Three-index inequalities that P, Q and G leave violated

Example 1: thionitrous acid, in 6-31G

Thionitrous acid (HNOS, SMILES SN=O). Its nuclei are fixed at these points, in Å:
S 0.161 −0.952 0
N −0.48 0.599 0
O 0.231 1.565 0
H −1.071 −1.479 0
We keep 18 electrons in 26 localized RHF/6-31G orbitals, and freeze 14 core electrons. Filled in Hartree–Fock: 1 = sp(S), 2 = pz(S), 3 = σ(S–N), 4 = σ(S–H), 5 = sp(N), 6 = σ(N–O), 7 = πz(N–O), 8 = s(O), 9 = p(O). Empty: 10 = σ*(S–N), 11 = σ*(S–H), 12 = σ*(N–O), 13 = πz*(N–O). Outer (empty, and beyond the valence shells): 14–17 = s, px, py, pz on S; 18–21 = s, px, py, pz on N; 22–25 = s, px, py, pz on O; 26 = s on H.

H is the Hamiltonian in these orbitals, defined by its integrals rounded to doubles, and E₀ is its lowest singlet energy, in this finite basis and not the continuum. Energies are in millihartree, measured from the Hartree–Fock energy, rounded to −527.16562 hartree. Hartree–Fock means the solution that our iterations reach, which need not be the lowest. Bounds are proved, rounding errors included, and other numbers are only computed. The bounds are rounded outwards, and the windows between them come from the printed numbers. A solve can stop short of its optimum, usually by under 0.1 millihartree, so two solves of the same program can differ slightly.

A lower bound L comes from a semidefinite program that writes H − L as a sum of squares, plus terms that vanish at this electron number and spin. The P, Q and G conditions supply the squares O†O in which O is a sum of terms a_p a_q (P), of terms a†_p a†_q (Q), or of terms a†_p a_q and a constant (G). The T2′ condition supplies (C + u)†(C + u) + (C + v)(C + v)†, whose three-body parts cancel. Here C is a sum of cubic terms a†_p a_q a_r, and u and v are sums of single annihilators. The T1 condition supplies C†C + CC† with C a sum of terms a_p a_q a_r. For a singlet, T1 and T2′ each split by the spin of C, into a doublet and a quartet part. The quartet part of T2′ has no u or v, so it is plain T2. The dual program minimizes the energy over one- and two-electron density matrices that give the vanishing terms a zero mean and no allowed square a negative one. No real state need have these relaxed density matrices. A square's mean is a quadratic form in its coefficients, so each condition says that this form's matrix has no negative eigenvalue. To write it, we normal-order the terms with respect to Hartree–Fock, and count distinct products of spin-orbital operators as orthonormal.

An upper bound comes from a trial state, for which we try two or more choices of orbitals and starting point, suggested by a rough solve with the whole T2′ doublet, and keep the most promising. Apart from the bound, we compute the state's second-order perturbation correction, from a random sample of its terms if there are too many to sum.

A selected-CI trial state of about 2 million determinants in localized orbitals gives E₀ ≤ −324.8, and second-order perturbation theory would lower its energy by 2.3. P, Q and G give E₀ ≥ −426.3, so the window between the bounds is 101.5 wide.

We show by hand that no state has the relaxed density matrices of P, Q and G. Any C that is cubic in creators and annihilators has {C†, C} = C†C + CC† ≥ 0, and this anticommutator is at most a two-electron operator. To find short C that violate it, we take the terms that weigh most in the lowest eigenvectors of the T1 and T2 matrices, up to 900 for each spin and symmetry, and run a beam search over sums of up to four of them. Here are a few, picked for both violation and variety, with their coefficients rounded to integers. Spin orbitals are written as an orbital's number and a spin, n is a†a, and means are in thousandths. Everything is real, so ⟨{B†, A}⟩ = ⟨{A†, B}⟩.

Inequality 1 is of type T1, on 7 = πz(N–O), 13 = πz*(N–O) and 25 = outer pz(O).
Let C = a25↑ a13↑ a7↑.
{C†, C} = 1 − n7↑ − n13↑ − n25↑ + n7↑ n13↑ + n7↑ n25↑ + n13↑ n25↑
operator | trial state | relaxed
n7↑ | 954.6 | 949.3
n13↑ | 61.1 | 113.4
n25↑ | 4.1 | 6.4
n7↑ n13↑ | 22.7 | 65.4
n7↑ n25↑ | 0.8 | 0.7
n13↑ n25↑ | 0.1 | 0.7
At the relaxed density matrices:
⟨{C†, C}⟩ = 1000 − 949.3 − 113.4 − 6.4 + 65.4 + 0.7 + 0.7 = −2.3
That is negative, where the trial state gives 3.8. Imposing T1 on this triple of orbitals, with every choice of spins, raises the lower bound by 0.12.

Inequality 2 is of type T2, on 1 = sp(S), 4 = σ(S–H), 11 = σ*(S–H) and 13 = πz*(N–O).
Let A = a†13↓ a11↑ a4↑ and B = a†13↓ a11↑ a1↑.
{A†, A} = n13↓ + n4↑ n11↑ − n4↑ n13↓ − n11↑ n13↓
{B†, B} = n13↓ + n1↑ n11↑ − n1↑ n13↓ − n11↑ n13↓
{A†, B} = n11↑ a†4↑ a1↑ − n13↓ a†4↑ a1↑
operator | trial state | relaxed
n13↓ | 61.1 | 113.4
n4↑ n11↑ | 3.7 | 6.1
n4↑ n13↓ | 60.0 | 104.2
n11↑ n13↓ | 1.2 | 16.6
n11↑ a†4↑ a1↑ | 3.5 | 4.1
n13↓ a†4↑ a1↑ | 0.1 | 1.0
n1↑ n11↑ | 13.3 | 15.9
n1↑ n13↓ | 60.2 | 105.2
At the relaxed density matrices:
⟨{A†, A}⟩ = 113.4 + 6.1 − 104.2 − 16.6 = −1.3
⟨{B†, B}⟩ = 113.4 + 15.9 − 105.2 − 16.6 = 7.5
⟨{A†, B}⟩ = 4.1 − 1.0 = 3.1
Take C = 2A − B. Then ⟨{C†, C}⟩ = −4·1.3 + 7.5 − 4·3.1 = −10.1.
That is negative, where the trial state gives 13.8. Imposing T2′ on these triples of orbitals, with every choice of spins and any u and v, raises the lower bound by 0.01.

Inequality 3 is of type T2, on 3 = σ(S–N), 4 = σ(S–H), 11 = σ*(S–H) and 13 = πz*(N–O).
Let A = a†13↓ a4↓ a11↑ and B = a†13↓ a3↓ a11↑.
{A†, A} = n13↓ + n4↓ n11↑ − n11↑ n13↓ − n4↓ n13↓
{B†, B} = n13↓ + n3↓ n11↑ − n11↑ n13↓ − n3↓ n13↓
{A†, B} = n11↑ a†4↓ a3↓ − n13↓ a†4↓ a3↓
operator | trial state | relaxed
n13↓ | 61.11 | 113.37
n4↓ n11↑ | 4.84 | 7.09
n11↑ n13↓ | 1.24 | 16.57
n4↓ n13↓ | 60.01 | 105.04
n11↑ a†4↓ a3↓ | 0.93 | 2.16
n13↓ a†4↓ a3↓ | 0.39 | 0.03
n3↓ n11↑ | 15.08 | 18.23
n3↓ n13↓ | 57.69 | 103.45
At the relaxed density matrices:
⟨{A†, A}⟩ = 113.37 + 7.09 − 16.57 − 105.04 = −1.15
⟨{B†, B}⟩ = 113.37 + 18.23 − 16.57 − 103.45 = 11.58
⟨{A†, B}⟩ = 2.16 − 0.03 = 2.13
Take C = 4A − B. Then ⟨{C†, C}⟩ = −16·1.15 + 11.58 − 8·2.13 = −23.86.
That is negative, where the trial state gives 88.14. Imposing T2′ on these triples of orbitals, with every choice of spins and any u and v, raises the lower bound by less than 0.01.

Inequality 4 is of type T1, on 2 = pz(S), 4 = σ(S–H) and 11 = σ*(S–H).
Let A = a4↑ a2↑ a11↓ and B = a11↑ a4↑ a2↓.
{A†, A} = 1 − n2↑ − n4↑ − n11↓ + n2↑ n4↑ + n2↑ n11↓ + n4↑ n11↓
{B†, B} = 1 − n4↑ − n11↑ − n2↓ + n4↑ n11↑ + n2↓ n4↑ + n2↓ n11↑
{A†, B} = −a†2↑ a†11↓ a2↓ a11↑
operator | trial state | relaxed
n2↑ | 977.33 | 957.93
n4↑ | 984.70 | 980.01
n11↓ | 15.82 | 24.57
n2↑ n4↑ | 962.72 | 944.26
n2↑ n11↓ | 14.73 | 12.93
n4↑ n11↓ | 4.84 | 7.09
a†2↑ a†11↓ a2↓ a11↑ | −0.17 | −2.84
n11↑ | 15.82 | 24.57
n2↓ | 977.33 | 957.93
n4↑ n11↑ | 3.65 | 6.14
n2↓ n4↑ | 963.30 | 945.81
n2↓ n11↑ | 14.73 | 12.93
At the relaxed density matrices:
⟨{A†, A}⟩ = 1000 − 957.93 − 980.01 − 24.57 + 944.26 + 12.93 + 7.09 = 1.77
⟨{B†, B}⟩ = 1000 − 980.01 − 24.57 − 957.93 + 6.14 + 945.81 + 12.93 = 2.37
⟨{A†, B}⟩ = 2.84
Take C = A − B. Then ⟨{C†, C}⟩ = 1.77 + 2.37 − 2·2.84 = −1.54.
That is negative, where the trial state gives 7.93. Imposing T1 on these triples of orbitals, with every choice of spins, raises the lower bound by less than 0.01.

Inequality 5 is of type T1, on 1 = sp(S), 3 = σ(S–N), 5 = sp(N), 9 = p(O) and 10 = σ*(S–N).
Let A = a10↑ a9↑ a3↑, B = a10↑ a9↑ a5↑ and D = a10↑ a9↑ a1↑.
{A†, A} = 1 − n3↑ − n9↑ − n10↑ + n3↑ n9↑ + n3↑ n10↑ + n9↑ n10↑
{B†, B} = 1 − n5↑ − n9↑ − n10↑ + n5↑ n9↑ + n5↑ n10↑ + n9↑ n10↑
{D†, D} = 1 − n1↑ − n9↑ − n10↑ + n1↑ n9↑ + n1↑ n10↑ + n9↑ n10↑
{A†, B} = −a†3↑ a5↑ + n9↑ a†3↑ a5↑ + n10↑ a†3↑ a5↑
{A†, D} = −a†3↑ a1↑ + n9↑ a†3↑ a1↑ + n10↑ a†3↑ a1↑
{B†, D} = −a†5↑ a1↑ + n9↑ a†5↑ a1↑ + n10↑ a†5↑ a1↑
operator | trial state | relaxed
n3↑ | 978.7 | 966.9
n9↑ | 981.2 | 947.9
n10↑ | 35.0 | 51.6
n3↑ n9↑ | 960.2 | 920.9
n3↑ n10↑ | 17.8 | 24.7
n9↑ n10↑ | 26.0 | 28.4
a†3↑ a5↑ | 6.6 | 19.7
n9↑ a†3↑ a5↑ | 6.6 | 21.8
n10↑ a†3↑ a5↑ | 5.9 | 8.8
a†3↑ a1↑ | 5.1 | 9.1
n9↑ a†3↑ a1↑ | 5.0 | 9.0
n10↑ a†3↑ a1↑ | 4.7 | 7.1
n5↑ | 982.1 | 952.3
n5↑ n9↑ | 963.7 | 904.7
n5↑ n10↑ | 30.2 | 36.0
a†5↑ a1↑ | −1.8 | −7.9
n9↑ a†5↑ a1↑ | −1.7 | −9.0
n10↑ a†5↑ a1↑ | −1.3 | −1.5
n1↑ | 989.9 | 981.6
n1↑ n9↑ | 971.3 | 933.5
n1↑ n10↑ | 31.6 | 40.5
At the relaxed density matrices:
⟨{A†, A}⟩ = 1000 − 966.9 − 947.9 − 51.6 + 920.9 + 24.7 + 28.4 = 7.6
⟨{B†, B}⟩ = 1000 − 952.3 − 947.9 − 51.6 + 904.7 + 36.0 + 28.4 = 17.3
⟨{D†, D}⟩ = 1000 − 981.6 − 947.9 − 51.6 + 933.5 + 40.5 + 28.4 = 21.3
⟨{A†, B}⟩ = −19.7 + 21.8 + 8.8 = 10.9
⟨{A†, D}⟩ = −9.1 + 9.0 + 7.1 = 7.0
⟨{B†, D}⟩ = 7.9 − 9.0 − 1.5 = −2.6
Take C = 3A − 2B − D. Then ⟨{C†, C}⟩ = 9·7.6 + 4·17.3 + 21.3 − 12·10.9 − 6·7.0 − 4·2.6 = −24.3.
That is negative, where the trial state gives 87.9. Imposing T1 on these triples of orbitals, with every choice of spins, raises the lower bound by 0.01.

Inequality 6 is of type T2, on 1 = sp(S), 4 = σ(S–H), 11 = σ*(S–H) and 13 = πz*(N–O).
Let A = a†13↑ a11↑ a4↑, B = a†13↓ a11↓ a4↑ and D = a†13↑ a11↑ a1↑.
{A†, A} = n13↑ + n4↑ n11↑ − n4↑ n13↑ − n11↑ n13↑
{B†, B} = n13↓ + n4↑ n11↓ − n4↑ n13↓ − n11↓ n13↓
{D†, D} = n13↑ + n1↑ n11↑ − n1↑ n13↑ − n11↑ n13↑
{A†, B} = a†11↑ a†13↓ a11↓ a13↑
{A†, D} = n11↑ a†4↑ a1↑ − n13↑ a†4↑ a1↑
{B†, D} = 0
operator | trial state | relaxed
n13↑ | 61.1 | 113.4
n4↑ n11↑ | 3.7 | 6.1
n4↑ n13↑ | 60.0 | 105.0
n11↑ n13↑ | 1.0 | 11.8
a†11↑ a†13↓ a11↓ a13↑ | 0.2 | 4.8
n11↑ a†4↑ a1↑ | 3.5 | 4.1
n13↑ a†4↑ a1↑ | 0.1 | 0.9
n13↓ | 61.1 | 113.4
n4↑ n11↓ | 4.8 | 7.1
n4↑ n13↓ | 60.0 | 104.2
n11↓ n13↓ | 1.0 | 11.8
n1↑ n11↑ | 13.3 | 15.9
n1↑ n13↑ | 60.0 | 105.3
At the relaxed density matrices:
⟨{A†, A}⟩ = 113.4 + 6.1 − 105.0 − 11.8 = 2.7
⟨{B†, B}⟩ = 113.4 + 7.1 − 104.2 − 11.8 = 4.5
⟨{D†, D}⟩ = 113.4 + 15.9 − 105.3 − 11.8 = 12.2
⟨{A†, B}⟩ = 4.8
⟨{A†, D}⟩ = 4.1 − 0.9 = 3.2
Take C = 3A − 2B − D. Then ⟨{C†, C}⟩ = 9·2.7 + 4·4.5 + 12.2 − 12·4.8 − 6·3.2 = −22.3.
That is negative, where the trial state gives 44.4. Imposing T2′ on these triples of orbitals, with every choice of spins and any u and v, raises the lower bound by 0.01.

Now we try longer operators. For each condition below we find the lowest eigenvector of its whole matrix at the relaxed density matrices of P, Q and G. We rank its cubic terms by their squared coefficient times their diagonal element's height above that eigenvalue. We take the highest, with every choice of spins on the same orbitals, and impose the condition on those alone, with any u and v for T2′. The eigenvalues are those of that smaller matrix, in thousandths. A negative eigenvalue is a violation, and any above −0.05 is shown as 0.

T1 doublet:
cubic terms | lowest eigenvalue | fifth | E₀ ≥ | gain
11 | 0 | 0 | −426.3 | 0.0
36 | −4.5 | 0 | −426.3 | 0.0
140 | −8.7 | −0.7 | −426.0 | 0.3
419 | −11.1 | −4.2 | −424.9 | 1.4
1343 | −12.3 | −7.6 | −419.0 | 7.3
5850 (all) | −12.4 | −10.1 | −397.9 | 28.4

T1 quartet:
cubic terms | lowest eigenvalue | fifth | E₀ ≥ | gain
10 | −3.5 | 0 | −426.3 | 0.0
30 | −5.8 | 0 | −426.0 | 0.3
100 | −7.8 | −1.5 | −425.7 | 0.6
300 | −8.8 | −2.4 | −425.1 | 1.2
2600 (all) | −9.1 | −6.0 | −416.1 | 10.2

T2 quartet:
cubic terms | lowest eigenvalue | fifth | E₀ ≥ | gain
10 | −2.4 | 0 | −426.3 | 0.0
30 | −5.8 | 0 | −426.1 | 0.2
100 | −8.9 | −1.3 | −425.4 | 0.9
300 | −11.2 | −4.3 | −424.0 | 2.3
1000 | −12.5 | −7.0 | −419.8 | 6.5
8450 (all) | −12.8 | −10.3 | −393.6 | 32.7

T2′ doublet:
cubic terms | lowest eigenvalue | fifth | E₀ ≥ | gain
10 | 0 | 0 | −426.3 | 0.0
46 | −6.0 | 0 | −426.1 | 0.2
156 | −19.0 | −0.1 | −424.3 | 2.0
472 | −28.9 | −4.9 | −416.6 | 9.7
1497 | −36.0 | −15.4 | −394.2 | 32.1
4268 | −39.6 | −24.2 | −361.0 | 65.3
17576 (all) | −40.5 | −32.7 | −331.3 | 95.0

Example 2: ammonia oxide with its N–O bond stretched to 1.55 Å, in 6-31G

The definitions and methods carry over from above, with every symbol now referring to this example.

Ammonia oxide (H₃NO, SMILES [NH3+][O-]), with its N–O bond stretched from 1.35 to 1.55 Å. Its nuclei are fixed at these points, in Å:
N 0 0.626 0
O 0 −0.924 0
H3 0.486 1.004 0.841
H4 −0.971 1.004 0
H5 0.486 1.004 −0.841
We keep 14 electrons in 22 localized RHF/6-31G orbitals, and freeze 4 core electrons. Filled in Hartree–Fock: 1 = σ(N–O), 2 = σ(N–H3), 3 = σ(N–H4), 4 = σ(N–H5), 5 = s(O), 6 = px(O), 7 = pz(O). Empty: 8 = σ*(N–O), 9 = σ*(N–H3), 10 = σ*(N–H4), 11 = σ*(N–H5). Outer (empty, and beyond the valence shells): 12–15 = s, px, py, pz on N; 16–19 = s, px, py, pz on O; 20 = s on H3; 21 = s on H4; 22 = s on H5.

Energies are in millihartree, measured from the Hartree–Fock energy, rounded to −130.88861 hartree.

A selected-CI trial state of about 1 million determinants in localized orbitals gives E₀ ≤ −256.6, and second-order perturbation theory would lower its energy by 0.73. P, Q and G give E₀ ≥ −320.0, so the window between the bounds is 63.4 wide.

Inequality 1 is of type T1, on 5 = s(O), 8 = σ*(N–O) and 16 = outer s(O).
Let C = a16↑ a8↑ a5↑.
{C†, C} = 1 − n5↑ − n8↑ − n16↑ + n5↑ n8↑ + n5↑ n16↑ + n8↑ n16↑
operator | trial state | relaxed
n5↑ | 989.89 | 987.15
n8↑ | 32.83 | 46.17
n16↑ | 4.89 | 7.15
n5↑ n8↑ | 27.82 | 36.03
n5↑ n16↑ | 1.24 | 1.68
n8↑ n16↑ | 0.31 | 2.25
At the relaxed density matrices:
⟨{C†, C}⟩ = 1000 − 987.15 − 46.17 − 7.15 + 36.03 + 1.68 + 2.25 = −0.51
That is negative, where the trial state gives 1.76. Imposing T1 on this triple of orbitals, with every choice of spins, raises the lower bound by 0.01.

Inequality 2 is of type T2, on 2 = σ(N–H3), 4 = σ(N–H5), 6 = px(O), 9 = σ*(N–H3) and 11 = σ*(N–H5).
Let A = a†6↓ a9↑ a2↑ and B = a†6↓ a11↑ a4↑.
{A†, A} = n6↓ + n2↑ n9↑ − n2↑ n6↓ − n6↓ n9↑
{B†, B} = n6↓ + n4↑ n11↑ − n4↑ n6↓ − n6↓ n11↑
{A†, B} = a†2↑ a†9↑ a11↑ a4↑
operator | trial state | relaxed
n6↓ | 987.23 | 971.07
n2↑ n9↑ | 2.48 | 4.38
n2↑ n6↓ | 972.16 | 958.17
n6↓ n9↑ | 13.41 | 17.70
a†2↑ a†9↑ a11↑ a4↑ | −0.27 | −0.60
n4↑ n11↑ | 2.48 | 4.38
n4↑ n6↓ | 972.16 | 958.17
n6↓ n11↑ | 13.41 | 17.70
At the relaxed density matrices:
⟨{A†, A}⟩ = 971.07 + 4.38 − 958.17 − 17.70 = −0.42
⟨{B†, B}⟩ = 971.07 + 4.38 − 958.17 − 17.70 = −0.42
⟨{A†, B}⟩ = −0.60
Take C = A + B. Then ⟨{C†, C}⟩ = −0.42 − 0.42 − 2·0.60 = −2.04.
That is negative, where the trial state gives 7.74. Imposing T2′ on these triples of orbitals, with every choice of spins and any u and v, raises the lower bound by 0.01.

Inequality 3 is of type T1, on 6 = px(O), 7 = pz(O), 17 = outer px(O) and 19 = outer pz(O).
Let A = a17↑ a6↑ a7↓ and B = a19↑ a6↑ a6↓.
{A†, A} = 1 − n6↑ − n17↑ − n7↓ + n6↑ n17↑ + n6↑ n7↓ + n7↓ n17↑
{B†, B} = 1 − n6↑ − n19↑ − n6↓ + n6↑ n19↑ + n6↑ n6↓ + n6↓ n19↑
{A†, B} = a†17↑ a†7↓ a6↓ a19↑
operator | trial state | relaxed
n6↑ | 987.23 | 971.07
n17↑ | 8.70 | 10.34
n7↓ | 987.23 | 971.05
n6↑ n17↑ | 0.61 | 0.38
n6↑ n7↓ | 976.31 | 944.45
n7↓ n17↑ | 7.08 | 7.67
a†17↑ a†7↓ a6↓ a19↑ | −1.37 | −3.05
n19↑ | 8.70 | 10.34
n6↓ | 987.23 | 971.07
n6↑ n19↑ | 7.63 | 8.75
n6↑ n6↓ | 979.43 | 950.27
n6↓ n19↑ | 7.08 | 7.67
At the relaxed density matrices:
⟨{A†, A}⟩ = 1000 − 971.07 − 10.34 − 971.05 + 0.38 + 944.45 + 7.67 = 0.04
⟨{B†, B}⟩ = 1000 − 971.07 − 10.34 − 971.07 + 8.75 + 950.27 + 7.67 = 14.21
⟨{A†, B}⟩ = −3.05
Take C = 4A + B. Then ⟨{C†, C}⟩ = 16·0.04 + 14.21 − 8·3.05 = −9.55.
That is negative, where the trial state gives 13.46. Imposing T1 on these triples of orbitals, with every choice of spins, raises the lower bound by 0.02.

Inequality 4 is of type T2, on 2 = σ(N–H3), 3 = σ(N–H4), 4 = σ(N–H5), 7 = pz(O), 9 = σ*(N–H3), 10 = σ*(N–H4) and 11 = σ*(N–H5).
Let A = a†7↓ a10↑ a3↑, B = a†7↓ a9↑ a2↑ and D = a†7↓ a11↑ a4↑.
{A†, A} = n7↓ + n3↑ n10↑ − n3↑ n7↓ − n7↓ n10↑
{B†, B} = n7↓ + n2↑ n9↑ − n2↑ n7↓ − n7↓ n9↑
{D†, D} = n7↓ + n4↑ n11↑ − n4↑ n7↓ − n7↓ n11↑
{A†, B} = a†3↑ a†10↑ a9↑ a2↑
{A†, D} = a†3↑ a†10↑ a11↑ a4↑
{B†, D} = a†2↑ a†9↑ a11↑ a4↑
operator | trial state | relaxed
n7↓ | 987.2 | 971.1
n3↑ n10↑ | 2.5 | 4.4
n3↑ n7↓ | 972.1 | 957.9
n7↓ n10↑ | 13.5 | 18.0
a†3↑ a†10↑ a9↑ a2↑ | −0.3 | −0.6
a†3↑ a†10↑ a11↑ a4↑ | −0.3 | −0.6
n2↑ n9↑ | 2.5 | 4.4
n2↑ n7↓ | 972.2 | 958.8
n7↓ n9↑ | 13.3 | 17.0
a†2↑ a†9↑ a11↑ a4↑ | −0.3 | −0.6
n4↑ n11↑ | 2.5 | 4.4
n4↑ n7↓ | 972.2 | 958.8
n7↓ n11↑ | 13.3 | 17.0
At the relaxed density matrices:
⟨{A†, A}⟩ = 971.1 + 4.4 − 957.9 − 18.0 = −0.4
⟨{B†, B}⟩ = 971.1 + 4.4 − 958.8 − 17.0 = −0.3
⟨{D†, D}⟩ = 971.1 + 4.4 − 958.8 − 17.0 = −0.3
⟨{A†, B}⟩ = −0.6
⟨{A†, D}⟩ = −0.6
⟨{B†, D}⟩ = −0.6
Take C = A + B + D. Then ⟨{C†, C}⟩ = −0.4 − 0.3 − 0.3 − 2·0.6 − 2·0.6 − 2·0.6 = −4.6.
That is negative, where the trial state gives 10.7. Imposing T2′ on these triples of orbitals, with every choice of spins and any u and v, raises the lower bound by 0.06.

Inequality 5 is of type T1, on 1 = σ(N–O), 5 = s(O), 8 = σ*(N–O), 12 = outer s(N), 14 = outer py(N) and 16 = outer s(O).
Let A = a14↑ a8↑ a1↑, B = a12↑ a8↑ a1↑ and D = a16↑ a14↑ a5↑.
{A†, A} = 1 − n1↑ − n8↑ − n14↑ + n1↑ n8↑ + n1↑ n14↑ + n8↑ n14↑
{B†, B} = 1 − n1↑ − n8↑ − n12↑ + n1↑ n8↑ + n1↑ n12↑ + n8↑ n12↑
{D†, D} = 1 − n5↑ − n14↑ − n16↑ + n5↑ n14↑ + n5↑ n16↑ + n14↑ n16↑
{A†, B} = −a†14↑ a12↑ + n1↑ a†14↑ a12↑ + n8↑ a†14↑ a12↑
{A†, D} = −a†1↑ a†8↑ a16↑ a5↑
{B†, D} = 0
operator | trial state | relaxed
n1↑ | 970.65 | 964.45
n8↑ | 32.83 | 46.17
n14↑ | 3.55 | 5.80
n1↑ n8↑ | 9.44 | 12.84
n1↑ n14↑ | 1.10 | 1.23
n8↑ n14↑ | 0.10 | 2.10
a†14↑ a12↑ | −0.60 | −0.98
n1↑ a†14↑ a12↑ | 0.29 | 0.30
n8↑ a†14↑ a12↑ | 0.03 | −0.29
a†1↑ a†8↑ a16↑ a5↑ | −0.99 | −1.62
n12↑ | 1.12 | 1.70
n1↑ n12↑ | 0.60 | 0.66
n8↑ n12↑ | 0.06 | 0.60
n5↑ | 989.89 | 987.15
n16↑ | 4.89 | 7.15
n5↑ n14↑ | 3.35 | 5.13
n5↑ n16↑ | 1.24 | 1.68
n14↑ n16↑ | 0.02 | 0.52
At the relaxed density matrices:
⟨{A†, A}⟩ = 1000 − 964.45 − 46.17 − 5.80 + 12.84 + 1.23 + 2.10 = −0.25
⟨{B†, B}⟩ = 1000 − 964.45 − 46.17 − 1.70 + 12.84 + 0.66 + 0.60 = 1.78
⟨{D†, D}⟩ = 1000 − 987.15 − 5.80 − 7.15 + 5.13 + 1.68 + 0.52 = 7.23
⟨{A†, B}⟩ = 0.98 + 0.30 − 0.29 = 0.99
⟨{A†, D}⟩ = 1.62
Take C = 3A − B − D. Then ⟨{C†, C}⟩ = −9·0.25 + 1.78 + 7.23 − 6·0.99 − 6·1.62 = −8.90.
That is negative, where the trial state gives 32.81. Imposing T1 on these triples of orbitals, with every choice of spins, raises the lower bound by 0.04.

Inequality 6 is of type T2, on 1 = σ(N–O), 2 = σ(N–H3), 4 = σ(N–H5) and 9 = σ*(N–H3).
Let A = a†4↑ a9↑ a2↑, B = a†1↑ a9↑ a2↑, D = a†1↓ a9↓ a2↑ and F = a†4↓ a9↓ a2↑.
{A†, A} = n4↑ − n2↑ n4↑ + n2↑ n9↑ − n4↑ n9↑
{B†, B} = n1↑ − n1↑ n2↑ − n1↑ n9↑ + n2↑ n9↑
{D†, D} = n1↓ − n1↓ n2↑ + n2↑ n9↓ − n1↓ n9↓
{F†, F} = n4↓ − n2↑ n4↓ + n2↑ n9↓ − n4↓ n9↓
{A†, B} = a†1↑ a4↑ − n2↑ a†1↑ a4↑ − n9↑ a†1↑ a4↑
{A†, D} = a†9↑ a†1↓ a9↓ a4↑
{A†, F} = a†9↑ a†4↓ a9↓ a4↑
{B†, D} = a†9↑ a†1↓ a9↓ a1↑
{B†, F} = a†9↑ a†4↓ a9↓ a1↑
{D†, F} = a†4↓ a1↓ − n2↑ a†4↓ a1↓ − n9↓ a†4↓ a1↓
operator | trial state | relaxed
n4↑ | 984.66 | 980.63
n2↑ n4↑ | 970.05 | 967.85
n2↑ n9↑ | 2.48 | 4.38
n4↑ n9↑ | 12.75 | 15.68
a†1↑ a4↑ | 3.34 | 3.67
n2↑ a†1↑ a4↑ | 3.16 | 3.96
n9↑ a†1↑ a4↑ | 0.00 | −1.07
a†9↑ a†1↓ a9↓ a4↑ | 0.10 | 0.86
a†9↑ a†4↓ a9↓ a4↑ | −0.22 | −0.81
n1↑ | 970.65 | 964.45
n1↑ n2↑ | 956.29 | 952.25
n1↑ n9↑ | 12.22 | 14.16
a†9↑ a†1↓ a9↓ a1↑ | −0.29 | −1.87
a†9↑ a†4↓ a9↓ a1↑ | 0.10 | 0.86
n1↓ | 970.65 | 964.45
n1↓ n2↑ | 957.41 | 953.45
n2↑ n9↓ | 5.01 | 6.89
n1↓ n9↓ | 12.22 | 14.16
a†4↓ a1↓ | 3.34 | 3.67
n2↑ a†4↓ a1↓ | 3.12 | 3.95
n9↓ a†4↓ a1↓ | 0.00 | −1.07
n4↓ | 984.66 | 980.63
n2↑ n4↓ | 970.94 | 968.59
n4↓ n9↓ | 12.75 | 15.68
At the relaxed density matrices:
⟨{A†, A}⟩ = 980.63 − 967.85 + 4.38 − 15.68 = 1.48
⟨{B†, B}⟩ = 964.45 − 952.25 − 14.16 + 4.38 = 2.42
⟨{D†, D}⟩ = 964.45 − 953.45 + 6.89 − 14.16 = 3.73
⟨{F†, F}⟩ = 980.63 − 968.59 + 6.89 − 15.68 = 3.25
⟨{A†, B}⟩ = 3.67 − 3.96 + 1.07 = 0.78
⟨{A†, D}⟩ = 0.86
⟨{A†, F}⟩ = −0.81
⟨{B†, D}⟩ = −1.87
⟨{B†, F}⟩ = 0.86
⟨{D†, F}⟩ = 3.67 − 3.95 + 1.07 = 0.79
Take C = 3A − 3B − 2D + 2F. Then ⟨{C†, C}⟩ = 9·1.48 + 9·2.42 + 4·3.73 + 4·3.25 − 18·0.78 − 12·0.86 − 12·0.81 − 12·1.87 − 12·0.86 − 8·0.79 = −10.14.
That is negative, where the trial state gives 115.16. Imposing T2′ on these triples of orbitals, with every choice of spins and any u and v, raises the lower bound by less than 0.01.

Now we try longer operators.

T1 doublet:
cubic terms | lowest eigenvalue | fifth | E₀ ≥ | gain
13 | 0 | 0 | −320.0 | 0.0
39 | −4.3 | 0 | −319.9 | 0.1
147 | −9.0 | −3.9 | −318.7 | 1.3
436 | −10.2 | −5.7 | −316.8 | 3.2
1318 | −10.8 | −7.8 | −312.2 | 7.8
3542 (all) | −10.9 | −9.6 | −301.3 | 18.7

T1 quartet:
cubic terms | lowest eigenvalue | fifth | E₀ ≥ | gain
10 | 0 | 0 | −320.0 | 0.0
30 | −0.6 | 0 | −320.0 | 0.0
100 | −2.1 | 0 | −319.8 | 0.2
300 | −3.0 | −1.5 | −318.9 | 1.1
1540 (all) | −3.2 | −2.7 | −315.7 | 4.3

T2′ doublet:
cubic terms | lowest eigenvalue | fifth | E₀ ≥ | gain
17 | 0 | 0 | −320.0 | 0.0
56 | −7.7 | 0 | −319.4 | 0.6
153 | −17.5 | −3.7 | −315.4 | 4.6
448 | −23.3 | −6.7 | −309.7 | 10.3
1478 | −27.4 | −15.9 | −292.3 | 27.7
4046 | −29.0 | −20.5 | −271.5 | 48.5
10648 (all) | −29.3 | −24.8 | −259.2 | 60.8

Example 3: ammonia oxide with its N–H5 bond stretched to 2.05 Å, in 6-31G

The definitions and methods carry over from above, with every symbol now referring to this example.

Ammonia oxide (H₃NO, SMILES [NH3+][O-]), with its N–H5 bond stretched from 1.04 to 2.05 Å. Its nuclei are fixed at these points, in Å:
N −0.065 −0.513 0
O −0.032 0.832 0
H3 −0.559 −0.88 0.841
H4 −0.559 −0.88 −0.841
H5 1.827 −1.304 0
We keep 14 electrons in 22 localized RHF/6-31G orbitals, and freeze 4 core electrons. Filled in Hartree–Fock: 1 = σ(N–O), 2 = σ(N–H3), 3 = σ(N–H4), 4 = σ(N–H5), 5 = s(O), 6 = pz(O), 7 = p(O) − s(H5). Empty: 8 = σ*(N–O), 9 = σ*(O–N–H5), 10 = σ*(N–H3), 11 = σ*(N–H4). Outer (empty, and beyond the valence shells): 12–15 = s, px, py, pz on N; 16–19 = s, px, py, pz on O; 20 = s on H3; 21 = s on H4; 22 = s on H5.

Energies are in millihartree, measured from the Hartree–Fock energy, rounded to −130.71451 hartree.

A selected-CI trial state of about 2 million determinants in natural orbitals gives E₀ ≤ −356.5, and second-order perturbation theory would lower its energy by 0.78. P, Q and G give E₀ ≥ −432.5, so the window between the bounds is 76.0 wide.

Inequality 1 is of type T1, on 6 = pz(O), 7 = p(O) − s(H5) and 19 = outer pz(O).
Let C = a19↑ a7↑ a6↑.
{C†, C} = 1 − n6↑ − n7↑ − n19↑ + n6↑ n7↑ + n6↑ n19↑ + n7↑ n19↑
operator | trial state | relaxed
n6↑ | 988.55 | 969.70
n7↑ | 840.21 | 834.16
n19↑ | 8.11 | 10.19
n6↑ n7↑ | 831.27 | 805.35
n6↑ n19↑ | 0.67 | 0.43
n7↑ n19↑ | 6.02 | 7.87
At the relaxed density matrices:
⟨{C†, C}⟩ = 1000 − 969.70 − 834.16 − 10.19 + 805.35 + 0.43 + 7.87 = −0.40
That is negative, where the trial state gives 1.09. Imposing T1 on this triple of orbitals, with every choice of spins, raises the lower bound by less than 0.01.

Inequality 2 is of type T2, on 6 = pz(O), 7 = p(O) − s(H5), 9 = σ*(O–N–H5) and 19 = outer pz(O).
Let A = a†9↓ a19↑ a6↑ and B = a†7↓ a19↑ a6↑.
{A†, A} = n9↓ + n6↑ n19↑ − n6↑ n9↓ − n9↓ n19↑
{B†, B} = n7↓ + n6↑ n19↑ − n6↑ n7↓ − n7↓ n19↑
{A†, B} = a†7↓ a9↓ − n6↑ a†7↓ a9↓ − n19↑ a†7↓ a9↓
operator | trial state | relaxed
n9↓ | 256.09 | 262.34
n6↑ n19↑ | 0.67 | 0.43
n6↑ n9↓ | 252.60 | 254.56
n9↓ n19↑ | 2.53 | 5.78
a†7↓ a9↓ | 76.94 | 61.63
n6↑ a†7↓ a9↓ | 76.79 | 68.59
n19↑ a†7↓ a9↓ | 0.46 | 0.84
n7↓ | 840.21 | 834.16
n6↑ n7↓ | 832.09 | 809.95
n7↓ n19↑ | 5.59 | 6.83
At the relaxed density matrices:
⟨{A†, A}⟩ = 262.34 + 0.43 − 254.56 − 5.78 = 2.43
⟨{B†, B}⟩ = 834.16 + 0.43 − 809.95 − 6.83 = 17.81
⟨{A†, B}⟩ = 61.63 − 68.59 − 0.84 = −7.80
Take C = 2A + B. Then ⟨{C†, C}⟩ = 4·2.43 + 17.81 − 4·7.80 = −3.67.
That is negative, where the trial state gives 8.48. Imposing T2′ on these triples of orbitals, with every choice of spins and any u and v, raises the lower bound by less than 0.01.

Inequality 3 is of type T2, on 4 = σ(N–H5), 6 = pz(O) and 7 = p(O) − s(H5).
Let A = a†4↓ a6↑ a4↑ and B = a†4↓ a7↑ a6↑.
{A†, A} = n4↓ + n4↑ n6↑ − n4↑ n4↓ − n4↓ n6↑
{B†, B} = n4↓ + n6↑ n7↑ − n4↓ n6↑ − n4↓ n7↑
{A†, B} = −n6↑ a†4↑ a7↑ + n4↓ a†4↑ a7↑
operator | trial state | relaxed
n4↓ | 887.53 | 883.73
n4↑ n6↑ | 877.48 | 864.47
n4↑ n4↓ | 829.75 | 836.68
n4↓ n6↑ | 877.53 | 866.06
n6↑ a†4↑ a7↑ | 99.35 | 99.29
n4↓ a†4↑ a7↑ | 53.91 | 49.81
n6↑ n7↑ | 831.27 | 805.35
n4↓ n7↑ | 777.55 | 769.99
At the relaxed density matrices:
⟨{A†, A}⟩ = 883.73 + 864.47 − 836.68 − 866.06 = 45.46
⟨{B†, B}⟩ = 883.73 + 805.35 − 866.06 − 769.99 = 53.03
⟨{A†, B}⟩ = −99.29 + 49.81 = −49.48
Take C = 10A + 9B. Then ⟨{C†, C}⟩ = 100·45.46 + 81·53.03 − 180·49.48 = −64.97.
That is negative, where the trial state gives 2755.12. Imposing T2′ on these triples of orbitals, with every choice of spins and any u and v, raises the lower bound by less than 0.01.

Inequality 4 is of type T1, on 6 = pz(O), 7 = p(O) − s(H5), 9 = σ*(O–N–H5) and 19 = outer pz(O).
Let A = a19↑ a6↑ a7↓, B = a19↑ a6↑ a9↓ and D = a19↑ a7↑ a6↓.
{A†, A} = 1 − n6↑ − n19↑ − n7↓ + n6↑ n19↑ + n6↑ n7↓ + n7↓ n19↑
{B†, B} = 1 − n6↑ − n19↑ − n9↓ + n6↑ n19↑ + n6↑ n9↓ + n9↓ n19↑
{D†, D} = 1 − n7↑ − n19↑ − n6↓ + n7↑ n19↑ + n6↓ n7↑ + n6↓ n19↑
{A†, B} = −a†7↓ a9↓ + n6↑ a†7↓ a9↓ + n19↑ a†7↓ a9↓
{A†, D} = a†6↑ a†7↓ a6↓ a7↑
{B†, D} = a†6↑ a†9↓ a6↓ a7↑
operator | trial state | relaxed
n6↑ | 988.55 | 969.70
n19↑ | 8.11 | 10.19
n7↓ | 840.21 | 834.16
n6↑ n19↑ | 0.67 | 0.43
n6↑ n7↓ | 832.09 | 809.95
n7↓ n19↑ | 5.59 | 6.83
a†7↓ a9↓ | 76.94 | 61.63
n6↑ a†7↓ a9↓ | 76.79 | 68.59
n19↑ a†7↓ a9↓ | 0.46 | 0.84
a†6↑ a†7↓ a6↓ a7↑ | 0.82 | 4.60
n9↓ | 256.09 | 262.34
n6↑ n9↓ | 252.60 | 254.56
n9↓ n19↑ | 2.53 | 5.78
a†6↑ a†9↓ a6↓ a7↑ | 0.15 | 5.46
n7↑ | 840.21 | 834.16
n6↓ | 988.55 | 969.70
n7↑ n19↑ | 6.02 | 7.87
n6↓ n7↑ | 832.09 | 809.95
n6↓ n19↑ | 4.94 | 4.76
At the relaxed density matrices:
⟨{A†, A}⟩ = 1000 − 969.70 − 10.19 − 834.16 + 0.43 + 809.95 + 6.83 = 3.16
⟨{B†, B}⟩ = 1000 − 969.70 − 10.19 − 262.34 + 0.43 + 254.56 + 5.78 = 18.54
⟨{D†, D}⟩ = 1000 − 834.16 − 10.19 − 969.70 + 7.87 + 809.95 + 4.76 = 8.53
⟨{A†, B}⟩ = −61.63 + 68.59 + 0.84 = 7.80
⟨{A†, D}⟩ = 4.60
⟨{B†, D}⟩ = 5.46
Take C = 3A − B − D. Then ⟨{C†, C}⟩ = 9·3.16 + 18.54 + 8.53 − 6·7.80 − 6·4.60 + 2·5.46 = −7.97.
That is negative, where the trial state gives 16.07. Imposing T1 on these triples of orbitals, with every choice of spins, raises the lower bound by 0.02.

Inequality 5 is of type T2, on 2 = σ(N–H3), 7 = p(O) − s(H5), 9 = σ*(O–N–H5) and 10 = σ*(N–H3).
Let A = a†7↑ a10↑ a2↑, B = a†7↓ a2↓ a10↑, D = a†7↑ a9↑ a2↑ and F = a†9↓ a9↓ a10↑.
{A†, A} = n7↑ − n2↑ n7↑ + n2↑ n10↑ − n7↑ n10↑
{B†, B} = n7↓ + n2↓ n10↑ − n7↓ n10↑ − n2↓ n7↓
{D†, D} = n7↑ − n2↑ n7↑ + n2↑ n9↑ − n7↑ n9↑
{F†, F} = n9↓
{A†, B} = −a†2↑ a†7↓ a2↓ a7↑
{A†, D} = n2↑ a†10↑ a9↑ − n7↑ a†10↑ a9↑
{A†, F} = −n9↓ a†2↑ a7↑
{B†, D} = 0
{B†, F} = n9↓ a†2↓ a7↓
{D†, F} = 0
operator | trial state | relaxed
n7↑ | 840.21 | 834.16
n2↑ n7↑ | 827.00 | 822.46
n2↑ n10↑ | 3.88 | 4.97
n7↑ n10↑ | 11.93 | 15.29
a†2↑ a†7↓ a2↓ a7↑ | 0.54 | −1.17
n2↑ a†10↑ a9↑ | 14.72 | 17.41
n7↑ a†10↑ a9↑ | 6.59 | 8.13
n9↓ a†2↑ a7↑ | −7.55 | −8.04
n7↓ | 840.21 | 834.16
n2↓ n10↑ | 6.76 | 7.72
n7↓ n10↑ | 11.95 | 16.85
n2↓ n7↓ | 827.00 | 822.46
n9↓ a†2↓ a7↓ | −7.91 | −9.60
n2↑ n9↑ | 250.93 | 251.47
n7↑ n9↑ | 107.41 | 112.13
n9↓ | 256.09 | 262.34
At the relaxed density matrices:
⟨{A†, A}⟩ = 834.16 − 822.46 + 4.97 − 15.29 = 1.38
⟨{B†, B}⟩ = 834.16 + 7.72 − 16.85 − 822.46 = 2.57
⟨{D†, D}⟩ = 834.16 − 822.46 + 251.47 − 112.13 = 151.04
⟨{F†, F}⟩ = 262.34
⟨{A†, B}⟩ = 1.17
⟨{A†, D}⟩ = 17.41 − 8.13 = 9.28
⟨{A†, F}⟩ = 8.04
⟨{B†, F}⟩ = −9.60
Take C = 15A − 9B − D − F. Then ⟨{C†, C}⟩ = 225·1.38 + 81·2.57 + 151.04 + 262.34 − 270·1.17 − 30·9.28 − 30·8.04 − 18·9.60 = −76.25.
That is negative, where the trial state gives 1756.46. Imposing T2′ on these triples of orbitals, with every choice of spins and any u and v, raises the lower bound by less than 0.01.

Now we try longer operators.

T2′ doublet:
cubic terms | lowest eigenvalue | fifth | E₀ ≥ | gain
16 | 0 | 0 | −432.5 | 0.0
45 | −7.5 | 0 | −432.3 | 0.2
145 | −21.1 | −0.6 | −430.8 | 1.7
452 | −30.6 | −8.3 | −426.7 | 5.8
1435 | −37.7 | −17.6 | −407.2 | 25.3
4045 | −40.3 | −24.8 | −380.2 | 52.3
10648 (all) | −40.6 | −27.5 | −361.0 | 71.5